Two strictly correlated electrons in a dome-shaped cloud with a dome-shaped core

In continuous three-dimensional space, two electrons have a density ρ that is the sum of a part ∝ (1 − r²/4) for r < 2, holding 1, and a part ∝ (1 − r²/16) for r < 4, holding 1. Pairs at distance d repel with w = 1/d. V is the least mean repulsion of any plan, a joint distribution of the two positions with density ρ.

Bounds on the repulsion are rounded outwards (lower ones down, upper ones up). Gaps come from the printed numbers.

The distance is at most r₁ + r₂, with equality on opposite sides of the centre. Its mean is therefore at most ∫rρ = 1·1.25 + 1·2.5 = 3.75, and as w is falling and convex, V ≥ w(∫rρ) ≥ 0.266. Placing the second electron at −r₁ gives V ≤ ∫ρ/(4r) ≤ 0.352. Convexity also makes it best to match small radii with large ones, since swapping partners brings two distances closer together whenever one pair has both larger radii. With N(r) the mean number within r, the optimal plan has N(r₁) = t and N(r₂) = 2 − t, for t uniform in (0, 1). The two radii meet at r = 1.66.

To bound its energy, cut t into K equal slices. Since w is convex, a pair's mean repulsion in a slice is at least w at its mean distance (Jensen), and at most the chord of w there, drawn across all distances that the positions' ranges allow (w at the least, if they are unbounded). For K = 5, with the chords from unrounded radii:
t | inner radius | outer radius | mean distance | repulsion ≥ | ≤
0 to 0.2 | 0 to 0.859 | 3.23 to 4.00 | 0.6359 + 3.509 | 0.2412 | 0.2514
0.2 to 0.4 | 0.859 to 1.11 | 2.79 to 3.23 | 0.9923 + 3.004 | 0.2502 | 0.2521
0.4 to 0.6 | 1.11 to 1.31 | 2.35 to 2.79 | 1.211 + 2.571 | 0.2644 | 0.2664
0.6 to 0.8 | 1.31 to 1.48 | 1.88 to 2.35 | 1.396 + 2.098 | 0.2862 | 0.2888
0.8 to 1 | 1.48 to 1.66 | 1.66 to 1.88 | 1.571 + 1.763 | 0.2999 | 0.3010

Averaging over the slices, with the last upper bound standing for V in gap/V:
K | V ≥ | V ≤ | gap/V | time
1 | 0.266 | 0.380 | 42% | <0.01 s
2 | 0.2681 | 0.2895 | 8.0% | <0.01 s
5 | 0.26838 | 0.27194 | 1.3% | <0.01 s
20 | 0.268493 | 0.268756 | 0.098% | 0.02 s
100 | 0.2684979 | 0.2685118 | 0.0052% | 0.1 s
500 | 0.26849811 | 0.26849895 | 0.00031% | 0.4 s

The dual certificate is the Kantorovich potential u, with u′(r) = w′(r + f), where f is the partner's radius, and u(∞) = 0. Then u(r₁) + u(r₂) − w(d) is greatest on the plan, where it equals 0.521, so V = ∫ρu − 0.521. Uncertified values:
r | N(r) | f | w(r + f) | u(r) | u(f)
0.31 | 0.010 | 3.847 | 0.241 | 0.503 | 0.259
0.53 | 0.050 | 3.65 | 0.239 | 0.490 | 0.271
0.77 | 0.147 | 3.36 | 0.242 | 0.476 | 0.287
1 | 0.303 | 3.00 | 0.250 | 0.463 | 0.309
1.2 | 0.487 | 2.60 | 0.263 | 0.449 | 0.335
1.3 | 0.593 | 2.36 | 0.273 | 0.442 | 0.352
1.4 | 0.705 | 2.08 | 0.287 | 0.434 | 0.374
1.6 | 0.933 | 1.726 | 0.301 | 0.417 | 0.405
1.7 | 1.041 | 1.62 | 0.301 | 0.408 | 0.415
2.1 | 1.302 | 1.394 | 0.286 | 0.373 | 0.435
2.8 | 1.605 | 1.10 | 0.256 | 0.322 | 0.456
3.3 | 1.831 | 0.809 | 0.243 | 0.291 | 0.474